Ising three-leg ladder, with J₁, J₂, J₃, J₄, J₅ and h

Each cell of an infinite three-leg ladder has spins a, b and c, each ±1. A prime marks a spin of the previous cell. The energy is the sum over cells of w = J₁(ab + bc) + J₂(aa′ + cc′) + J₃bb′ + J₄(ab′ + bc′) + J₅(ac′ + ca′) − h(a + b + c). Bound the least energy per cell, E₀, over all sequences, for (J₁, J₂, J₃, J₄, J₅, h) = (1, 2, 2, 1, 1, 2), (1, 1, 3, 3, 1, 9) and (8, 6, 6, 4, 3, 21).

A sequence is a walk v → v′ on 8 states, the last cell, and w(x) is the cost of appending x. For any function u, u(v′) − u(v) telescopes, so E₀ ≥ min [w + u(v′) − u(v)] over all steps. Any cycle's mean cost is an upper bound, and the best u reaches the minimum mean cycle.

For (1, 2, 2, 1, 1, 2), no step is cheaper than appending +++ to −−−, so E₀ ≥ 2 − 4 − 2 − 2 − 2 − 6 = −14. Let fₖ(v) = min [w + fₖ₋₁(v′)], with f₀ = 0, be the least cost of k steps from v.

v | w(+++) | w(++−) | w(+−+) | w(+−−) | w(−++) | w(−+−) | w(−−+) | w(−−−) | f₁ | f₂ | f₃ | f₄
+++ | 6 | 2 | 0 | 0 | 0 | −4 | −2 | −2 | −4 | −16 | −20 | −32
++− | −2 | 2 | −4 | 4 | −4 | 0 | −2 | 6 | −4 | −10 | −20 | −26
+−+ | 0 | −4 | 2 | 2 | −2 | −6 | 4 | 4 | −6 | −16 | −22 | −32
+−− | −8 | −4 | −2 | 6 | −6 | −2 | 4 | 12 | −8 | −12 | −24 | −28
−++ | 0 | 0 | −6 | −2 | 2 | 2 | 0 | 4 | −6 | −12 | −22 | −28
−+− | −8 | 0 | −10 | 2 | −2 | 6 | 0 | 12 | −10 | −16 | −26 | −32
−−+ | −6 | −6 | −4 | 0 | 0 | 0 | 6 | 10 | −6 | −10 | −22 | −26
−−− | −14 | −6 | −8 | 4 | −4 | 4 | 6 | 18 | −14 | −18 | −30 | −34

Cutting the walk into free pieces of k steps gives E₀ ≥ min fₖ/k = −14, −9, −10, −17/2. Karp's algorithm finds the cycle (+++ −−−), which gives E₀ ≤ −8, leaving gaps of 23%, 3.8%, 7.7%, 1.9%. Gaps are relative to the full range of the energy per cell, from the minimum to the maximum mean cycle, 26. Take u = min [fₖ + 8k] over k = 0 to 4. Then no excess Δ = w + u(v′) − u(v) + 8 is negative:

v | u | Δ(+++) | Δ(++−) | Δ(+−+) | Δ(+−−) | Δ(−++) | Δ(−+−) | Δ(−−+) | Δ(−−−)
+++ | 0 | 14 | 10 | 8 | 8 | 8 | 2 | 6 | 0
++− | 0 | 6 | 10 | 4 | 12 | 4 | 6 | 6 | 8
+−+ | 0 | 8 | 4 | 10 | 10 | 6 | 0 | 12 | 6
+−− | 0 | 0 | 4 | 6 | 14 | 2 | 4 | 12 | 14
−++ | 0 | 8 | 8 | 2 | 6 | 10 | 8 | 8 | 6
−+− | −2 | 2 | 10 | 0 | 12 | 8 | 14 | 10 | 16
−−+ | 0 | 2 | 2 | 4 | 8 | 8 | 6 | 14 | 12
−−− | −6 | 0 | 8 | 6 | 18 | 10 | 16 | 20 | 26

Δ vanishes along −−− → +++ → −−−, which repeats (+++ −−−), so E₀ = 2J₁ − 2J₂ − J₃ − 2J₄ − 2J₅ = −8. The only other such cycle, (+−+ −+−), shares no state with it, so there is no residual entropy. Now vary h ≥ 0 alone. As E₀ is concave, certificates at the crossings and limits (not shown) prove the whole table.

a ground state | E₀ | range
(+++ −−−) | −8 | 0 ≤ h ≤ 4
(+++ −+−) | −4 − h | 4 ≤ h ≤ 8
(+++) | 12 − 3h | h ≥ 8

For (1, 1, 3, 3, 1, 9), no step is cheaper than appending +++ to −−−, so E₀ ≥ 2 − 2 − 3 − 6 − 2 − 27 = −38.

v | w(+++) | w(++−) | w(+−+) | w(+−−) | w(−++) | w(−+−) | w(−−+) | w(−−−) | f₁ | f₂ | f₃ | f₄
+++ | −12 | 0 | −10 | 6 | −6 | 6 | 0 | 16 | −12 | −34 | −46 | −68
++− | −22 | −6 | −8 | 12 | −12 | 4 | 6 | 26 | −22 | −34 | −56 | −68
+−+ | −24 | −12 | −10 | 6 | −6 | 6 | 12 | 28 | −24 | −36 | −58 | −70
+−− | −34 | −18 | −8 | 12 | −12 | 4 | 18 | 38 | −34 | −46 | −68 | −80
−++ | −16 | 0 | −14 | 6 | −6 | 10 | 0 | 20 | −16 | −38 | −50 | −72
−+− | −26 | −6 | −12 | 12 | −12 | 8 | 6 | 30 | −26 | −38 | −60 | −72
−−+ | −28 | −12 | −14 | 6 | −6 | 10 | 12 | 32 | −28 | −40 | −62 | −74
−−− | −38 | −18 | −12 | 12 | −12 | 8 | 18 | 42 | −38 | −50 | −72 | −84

So E₀ ≥ min fₖ/k = −38, −25, −24, −21. Karp's algorithm finds the cycle (+++ +−+), which gives E₀ ≤ −17, leaving gaps of 36%, 14%, 12%, 6.8%. Gaps are relative to the full range, 59. Take u = min [fₖ + 17k] over k = 0 to 4. Then no excess Δ = w + u(v′) − u(v) + 17 is negative:

v | u | Δ(+++) | Δ(++−) | Δ(+−+) | Δ(+−−) | Δ(−++) | Δ(−+−) | Δ(−−+) | Δ(−−−)
+++ | 0 | 5 | 12 | 0 | 6 | 7 | 14 | 6 | 12
++− | −5 | 0 | 11 | 7 | 17 | 6 | 17 | 17 | 27
+−+ | −7 | 0 | 7 | 7 | 13 | 14 | 21 | 25 | 31
+−− | −17 | 0 | 11 | 19 | 29 | 18 | 29 | 41 | 51
−++ | −4 | 5 | 16 | 0 | 10 | 11 | 22 | 10 | 20
−+− | −9 | 0 | 15 | 7 | 21 | 10 | 25 | 21 | 35
−−+ | −11 | 0 | 11 | 7 | 17 | 18 | 29 | 29 | 39
−−− | −21 | 0 | 15 | 19 | 33 | 22 | 37 | 45 | 59

Δ vanishes along +−+ → +++ → +−+, which repeats (+++ +−+), so E₀ = 2J₂ − J₃ + 2J₅ − 2h = −17. No other cycle ties. A cheapest fault, …(+++ +−+) +++ +++ +−+ (+++ +−+)…, pays 5 on +++ → +++. Now vary h ≥ 0 alone.

a ground state | E₀ | range
(+++ −−−) | −11 | 0 ≤ h ≤ 6
(+++ +−+) | 1 − 2h | 6 ≤ h ≤ 14
(+++) | 15 − 3h | h ≥ 14

For (8, 6, 6, 4, 3, 21), no step is cheaper than appending +++ to −−−, so E₀ ≥ 16 − 12 − 6 − 8 − 6 − 63 = −79.

v | w(+++) | w(++−) | w(+−+) | w(+−−) | w(−++) | w(−+−) | w(−−+) | w(−−−) | f₁ | f₂ | f₃ | f₄
+++ | −15 | −7 | −25 | 15 | −15 | −7 | 7 | 47 | −25 | −66 | −95 | −132
++− | −41 | −9 | −35 | 29 | −29 | 3 | 9 | 73 | −41 | −72 | −107 | −142
+−+ | −35 | −27 | −21 | 19 | −19 | −11 | 27 | 67 | −35 | −70 | −101 | −136
+−− | −61 | −29 | −31 | 33 | −33 | −1 | 29 | 93 | −61 | −86 | −127 | −156
−++ | −33 | −13 | −43 | 9 | −9 | 11 | 13 | 65 | −43 | −78 | −113 | −144
−+− | −59 | −15 | −53 | 23 | −23 | 21 | 15 | 91 | −59 | −88 | −125 | −154
−−+ | −53 | −33 | −39 | 13 | −13 | 7 | 33 | 85 | −53 | −78 | −119 | −148
−−− | −79 | −35 | −49 | 27 | −27 | 17 | 35 | 111 | −79 | −104 | −145 | −174

So E₀ ≥ min fₖ/k = −79, −52, −145/3, −87/2. Karp's algorithm finds the cycle (+++ −+−), which gives E₀ ≤ −33, leaving gaps of 32%, 13%, 11%, 7.3%. Gaps are relative to the full range, 144. Take u = min [fₖ + 33k] over k = 0 to 4. Then no excess Δ = w + u(v′) − u(v) + 33 is negative:

v | u | Δ(+++) | Δ(++−) | Δ(+−+) | Δ(+−−) | Δ(−++) | Δ(−+−) | Δ(−−+) | Δ(−−−)
+++ | 0 | 18 | 16 | 4 | 20 | 4 | 0 | 20 | 34
++− | −10 | 2 | 24 | 4 | 44 | 0 | 20 | 32 | 70
+−+ | −4 | 2 | 0 | 12 | 28 | 4 | 0 | 44 | 58
+−− | −28 | 0 | 22 | 26 | 66 | 14 | 34 | 70 | 108
−++ | −14 | 14 | 24 | 0 | 28 | 24 | 32 | 40 | 66
−+− | −26 | 0 | 34 | 2 | 54 | 22 | 54 | 54 | 104
−−+ | −20 | 0 | 10 | 10 | 38 | 26 | 34 | 66 | 92
−−− | −46 | 0 | 34 | 26 | 78 | 38 | 70 | 94 | 144

Δ vanishes along −+− → +++ → −+−, which repeats (+++ −+−), so E₀ = J₃ − 2J₂ − 2J₅ − h = −33. The only other such cycle, (++− −++ +−+), shares no state with it, so there is no residual entropy. Now vary h ≥ 0 alone.

a ground state | E₀ | range
(+−+ −+−) | −32 | 0 ≤ h ≤ 20
(+++ −+−) | −12 − h | 20 ≤ h ≤ 24
(+++ +−+) | 12 − 2h | 24 ≤ h ≤ 36
(+++) | 48 − 3h | h ≥ 36